Magnetization steps of spins 1/2 on a ring of 17 with third-neighbour bonds

All 17 sites have spin s = 1/2. H = Σ J Sᵢ·Sⱼ over 34 bonds:
J = 3 on 1–4, 1–15, 2–5, 2–16, 3–6, 3–17, 4–7, 5–8, 6–9, 7–10, 8–11, 9–12, 10–13, 11–14, 12–15, 13–16, 14–17
J = 2 on the path 1–2–…–17, 1–17
Bound the lowest energy E(S) of each total spin. With M the total Sᶻ, which M are provably the ground state's in H − hM?

Bounds on E(S) are rounded outwards (lower ones down, upper ones up), and the largest ε is rounded up. Gaps, steps and percentages come from the printed numbers.

The polarized state has E(17/2) = 17×0.5 + 17×0.75 = 21.25. A magnon Σ uᵢS⁻ᵢ lowers this by ε if εuᵢ = Σⱼ J sⱼ(uᵢ − uⱼ). Here Σⱼ J sⱼ is 5 on every site, which leads to ε(ε⁸ − (85/2)ε⁷ + (3077/4)ε⁶ − 7735ε⁵ + (754715/16)ε⁴ − (712725/4)ε³ + (12984957/32)ε² − (32452371/64)ε + 67699967/256)² = 0. The largest ε is just under 9.5166 (2-fold). Magnons are bosons whose hard cores and SᶻSᶻ repulsion (J > 0) only raise the energy, so E(17/2 − k) ≥ 21.25 − 9.5166k, and ε is the saturation field.

For S = 5/2, split H − 6M into solvable pieces and their symmetry images, whose minima add up to a lower bound. S(A) sums the spins on the sites A, and a ⊗ b → c gives the sizes of two spins and of their sum. M′ is a piece's own M:
  S₁·S₄ − M′ is least at 1/2 ⊗ 1/2 → 0: −0.75 − 1×0 = −0.75 [17 images]
  S(1,3)·S(4,17) − M′ is least at 1 ⊗ 1 → 0: −2 − 1×0 = −2 [17 images]
Bonds in several pieces get their full J: 2×1 = 2 on 1–2; 3×1 = 3 on 1–4 (and bonds equivalent by symmetry). The pieces' fields total 6×1 = 6 on every site. The sum is −17×0.75 − 17×2 = −46.75, so at M = S, E(S) ≥ −46.75 + 6S.

A moment bound minimizes ⟨H⟩ requiring only ⟨O†O⟩ ≥ 0 for spin polynomials O of a given degree (at degree 3, scalars and vectors on connected sites), and that S² acts as S(S+1) in the moments used. From degree 2 it also uses two facts about a sector's lowest state: ⟨[H, Sᵢ·Sⱼ×Sₖ]⟩ = 0, and ⟨[O, [H, O]]⟩ ≥ 0 for O = Σ c Sᵢ·Sⱼ. At S = 5/2 the sizes are 8 (<0.1 s), 260 (0.6 s) and 1562 (6 s) moments. Certified bounds on E(S), with the pieces retuned for each S:
S | multiplets | magnons ≥ | pieces ≥ | degree 1 ≥ | degree 2 ≥ | degree 3 ≥ | trial ≤
15/2 | 16 | 11.733 | 11.250 | −21.900 | 11.731 | 11.733 | 11.734
13/2 | 119 | 2.216 | 1.250 | −30.297 | 2.214 | 2.493 | 2.922
11/2 | 544 | −7.300 | −8.750 | −37.574 | −6.190 | −5.717 | −4.935
9/2 | 1700 | −16.817 | −18.250 | −43.732 | −13.282 | −12.803 | −11.769
7/2 | 3808 | −26.333 | −25.750 | −48.770 | −19.131 | −18.694 | −17.507
5/2 | 6188 | −35.850 | −31.750 | −52.689 | −23.690 | −23.260 | −22.105
3/2 | 7072 | −45.367 | −34.000 | −55.488 | −26.864 | −26.428 | −25.540
1/2 | 4862 | −54.883 | −34.000 | −57.167 | −28.633 | −28.146 | −27.819

Relative to the spectrum's width, about 21.25 + 27.819 = 49.069, the worst gaps to the trial energies are 55% for magnons (at S = 1/2), 20% for pieces (at S = 5/2), 69% for degree 1 (at S = 15/2), 3.3% for degree 2 (at S = 7/2) and 2.4% for degree 3 (at S = 7/2).

M = S is lowest wherever its trial energy − hS is below the lower bound − hS′ of every other spin S′. That proves these steps below saturation:
  M = 1/2 between h = 0 and −26.428 + 27.819 = 1.391
  M = 13/2 between h = 2.922 + 5.717 = 8.639 and 11.733 − 2.922 = 8.811
  M = 15/2 between h = 11.734 − 2.493 = 9.241 and 21.25 − 11.734 = 9.516
The widest of these, at 1/17 of the full M, spans 15% of the saturation field. The table leaves M = 3/2, 5/2, 7/2, 9/2 and 11/2 undecided.